11 + 2 unequal charges on the sphere S² with the Coulomb repulsion 1/r

13 classical particles lie on the unit sphere in ℝ³: 11 of kind A with charge q = 1 and 2 of kind B with charge q = 6. A pair at chord distance r has the energy qq′ times 1/r. Enclose the lowest total energy E₀.

Bounds are rounded outwards (lower ones down, upper ones up). Unless stated otherwise, gaps come from the printed bounds, and shares of the gap are rounded so that they add up.

With t = x·y = 1 − r²/2, two unit charges have f(t) = 1/(2 − 2t)^(1/2). The zonal polynomials of S² are P₁ = t, P₂ = (3t² − 1)/2, P₃ = (5t³ − 3t)/2, P₄ = (35t⁴ − 30t² + 3)/8, … By the addition theorem, Σ_ij z_i z_j P_k(t_ij) ≥ 0 for any weights z.

First take z = q. Then any h = Σ c_k P_k ≤ f with c₁, c₂, … ≥ 0 gives E₀ ≥ [529c₀ − 83h(1)]/2, as Σq = 23 and Σq² = 83. That is the Delsarte–Yudin problem for M = 529/83 ≈ 6.373 equal particles. If their low multipoles vanished, a particle's partners would have Σ t^j = M⟨t^j⟩ − 1, with the uniform average ⟨t^j⟩, that is −1, 1.1245, −1, 0.2747, … The best h of degree m touches f at the nodes t of their Gauss or Radau rule, with weights w, and proves 41.5 Σ w f. The table uses the unrounded t and w.
m | t (w) | f(t) | lower bound
1 | −0.186 (5.37) | 0.6493 | 144.7
2 | −1 (1.12), 0.028 (4.25) | 0.5000, 0.7174 | 149.86
3 | −0.901 (1.37), 0.058 (4) | 0.5129, 0.7286 | 150.22

A single h touches f at the same t for all pairs, whatever their charges. Instead give pairs of the kinds a and b their own h_ab = c_ab + Σ G_k[a, b] P_k ≤ f. If the matrices G_k are positive semidefinite, each multipole term T_k = ½ Σ_ij q_i q_j G_k[a_i, a_j] P_k(t_ij) is nonnegative, and E is a constant plus Σ_pairs qq′(f − h_ab) + Σ T_k. A certificate of degree 4, checked in interval arithmetic, is
h_AA = 0.84938 + 0.5888 P₁ + 0.3667 P₂ + 0.1975 P₃ + 0.0702 P₄
h_AB = 0.78133 + 0.4021 P₁ + 0.1427 P₂ + 0.0245 P₃ − 0.0101 P₄
h_BB = 0.72059 + 0.2746 P₁ + 0.0556 P₂ + 0.0031 P₃ + 0.0015 P₄
The G_k pass an exact positivity test, with determinants 7.0×10⁻⁸, 2.5×10⁻⁵, 1.2×10⁻⁵, 3.3×10⁻⁶. The constant is qq′c_ab for each pair, less ½q² Σ_k G_k[a, a] for each particle:
E₀ ≥ 55 × 0.84938 + 132 × 0.78133 + 36 × 0.72059 − 5.5 × 1.2232 − 36 × 0.3348 = 157.0123.

Semidefinite programs give the best certificates. The middle columns are the dual optimum's nearest shell with at least 0.05 partners, as t (partners), and are uncertified.
degree | A around A | A around B | B around B | lower bound | seconds
1 | 0.06 (10) | −0.19 (11) | −0.505 (1) | 146.4 | 0.05
2 | 0.386 (7.59) | −0.002 (9.1) | −0.559 (1) | 153.22 | 0.07
4 | 0.62 (4.44) | 0.12 (7.81) | −0.454 (0.54) | 157.023 | 0.1
5 | 0.658 (3.49) | 0.181 (7.41) | −0.882 (1) | 157.564 | 0.1
6 | 0.662 (3.36) | 0.193 (7.2) | −0.889 (1) | 157.633 | 0.2
10 | 0.664 (3.34) | 0.192 (7.21) | −0.891 (1) | 157.637 | 0.3
18 | 0.663 (3.34) | 0.193 (7.19) | −0.896 (1) | 157.637 | 0.5

The best of 800 numerical descents (point group Cs) has its nearest pairs in these ranges (up to four in a row).
pairs | t (partners) | energy of all such pairs
A around A | 0.72 to 0.63 (2.91), 0.55 (0.36), 0.16 (0.36), 0.1 to −0.11 (2) | 44.625
A around B | 0.26 to 0.15 (6.5), −0.05 (1), −0.37 (1), −0.48 to −0.58 (2.5) | 94.687
B around B | −0.9 (1) | 18.448
So 157.637 ≤ E₀ ≤ 157.760. Relative to the correlation energy (the 65.24 saved over random positions), the gap is 12% with a single h of degree 3, and with matrices 17% at degree 1, 7.0% at 2, 1.1% at 4, 0.30% at 5, 0.19% at 6, 0.19% at 10 and 0.19% at 18.

From unrounded values, the last gap comes from f − h on AA pairs (29%), f − h on AB pairs (22%), T₅ (18%), T₄ (11%) and other terms, each no larger (20% in all). In the degree-18 certificate, the top eigenvectors of G₁, G₂, …, times the charges, weight a B 3.98, 2.23, 0.56, −0.75, −1.44, −0.82 times as much as an A, against the charge ratio 6.